A ground-state bootstrap for a spin-½ chain of period two with XXZ, XZX, XZ and YY terms

Each cell n ∈ ℤ has two spins ½, with Pauli matrices (Xₙ, Yₙ, Zₙ) and (X′ₙ, Y′ₙ, Z′ₙ), and

H = Σₙ [−XₙX′ₙZₙ₊₁ + XₙZ′ₙXₙ₊₁ − 0.25 XₙZ′ₙ − 0.5 YₙY′ₙ].

Without a trial state, bound ⟨YₙY′ₙ⟩ and the energy per cell, e, in every translation-invariant ground state.

Bounds are rounded outwards (lower ones down, upper ones up). Widths and percentages come from the printed bounds.

A ground state is stationary and no local operator A can lower its energy, so ⟨[H, A]⟩ = 0 and ⟨A†[H, A]⟩ ≥ 0. For example,

[H, Xₙ] = 2i(0.5ZₙY′ₙ − Xₙ₋₁X′ₙ₋₁Yₙ),
[H, Zₙ] = 2i(−0.5XₙY′ₙ + 0.25YₙZ′ₙ − Xₙ₋₁Z′ₙ₋₁Yₙ + YₙX′ₙZₙ₊₁ − YₙZ′ₙXₙ₊₁),
[H, X′ₙ] = 2i(−0.25XₙY′ₙ + 0.5YₙZ′ₙ + XₙY′ₙXₙ₊₁),
[H, Z′ₙ] = 2i(−0.5YₙX′ₙ + XₙY′ₙZₙ₊₁).

A semidefinite program over locally translation-invariant density matrices on five spins (ordered 1, 1′, 2, …) gives only ⟨YₙY′ₙ⟩ ≥ −1. Each line adds one equation, or the real part of one inequality, rescaled and with its strings translated to the origin. It was picked for its gain and brevity, from up to 12 violated ones tried at that step. Its value at the previous optimum and the program's new bound follow. Any last steps that gained almost nothing are left out.
- A = Z′₁X₂: ⟨Y₁Y′₁⟩ ≥ 0 (was −1.00), and now ⟨YₙY′ₙ⟩ ≥ −0.001.

Starting afresh from ⟨YₙY′ₙ⟩ ≤ 1:
- A = Y′₁ − iX₁X′₁: ⟨4X₁ + X₁Z′₁ + 4X₁X′₁Z₂ − 4X₁Z′₁X₂⟩ ≥ 1 (was 0.00), and still ⟨YₙY′ₙ⟩ ≤ 1.
- A = Z₁Y′₁: ⟨X₁ + 2X₁Z′₁Y₂Y′₂⟩ = 0 (was 2.00), and now ⟨YₙY′ₙ⟩ ≤ 0.994.

Starting afresh from e ≤ 1.691:
- A = 3Z₂ + Z′₁Z₂: ⟨5X₁Z′₁ + 11Y₁Y′₁ − 12X₁X₂ + 22X₁X′₁Z₂ − 40X₁Z′₁X₂ + 3Z′₁X₂Z′₂ + 6Z′₁Y₂Y′₂ + 12Z′₁X₂X′₂Z₃ − 12Z′₁X₂Z′₂X₃⟩ ≥ 0 (was −75.60), and now e ≤ 0.910.
- A = X′₁Z₂ + 2iY′₁Z₂: ⟨2X₁ − 5X₁Z′₁ − 6Y₁Y′₁ − 18X₁X′₁Z₂ + 10X₁Z′₁X₂ + 2Z′₁X₂Z′₂ + 4Z′₁Y₂Y′₂ + 8Z′₁X₂X′₂Z₃ − 8Z′₁X₂Z′₂X₃⟩ ≤ 0 (was 25.89), and now e ≤ 0.272.
- A = 2X′₁ + 2iY′₁ + iX₁Y′₁: ⟨8X₁ + 4Z′₁ + 9X₁Z′₁ + 10Y₁Y′₁ − 8Z₁X′₁ + 16X′₁Z₂ − 16Z′₁X₂ + 32X₁X₂ + 24X₁X′₁Z₂ − 36X₁Z′₁X₂⟩ ≥ 4 (was −42.95), and now e ≤ 0.210.

The state may be averaged over complex conjugation and over the Pauli strings that commute with H, which settles many equations. With the remaining ones that fit the window (for single strings A within it), and the inequalities of all A on k adjacent spins, the bounds are as follows. Widths are those of e, relative to the estimate |e| ≈ 1.67104 from the trial state below.

spins | k | equations | ⟨YₙY′ₙ⟩ | e | width / |e| | time
3 | 1 | 0 | −1 to 1 | −2.521 to 0.001 | 151% | 0.05 s
4 | 1 | 3 | −0.895 to 1 | −2.081 to 0.001 | 125% | 0.1 s
5 | 3 | 20 | 0.271 to 0.616 | −1.6835 to −1.458 | 13% | 0.9 s
6 | 3 | 88 | 0.311 to 0.598 | −1.679 to −1.475 | 12% | 9 s

A matrix-product state of bond dimension 32 has ⟨YₙY′ₙ⟩ = 0.5494 and proves e ≤ −1.67104. On five spins:

conditions | ⟨YₙY′ₙ⟩
equations only | −1 to 1
equations, k = 1 | −0.872 to 1
equations, k = 2 | −0.001 to 0.990
equations, k = 3 | 0.271 to 0.616
e ≤ −1.67104 only | 0.406 to 0.667
equations, k = 3, e ≤ −1.67104 | 0.482 to 0.584

The interval from commutators, of width 0.345, is 1.3 times wider than the one from the trial energy, of width 0.261. On five spins positivity alone gives e ≥ −1.6904, and commutators raise that to −1.6835, closing about 36% of its gap to −1.67104. Without a trial state, the best bounds are 0.311 ≤ ⟨YₙY′ₙ⟩ ≤ 0.598 and −1.679 ≤ e ≤ −1.475. They come from the first table's row for six spins. The programs' certificates are not printed.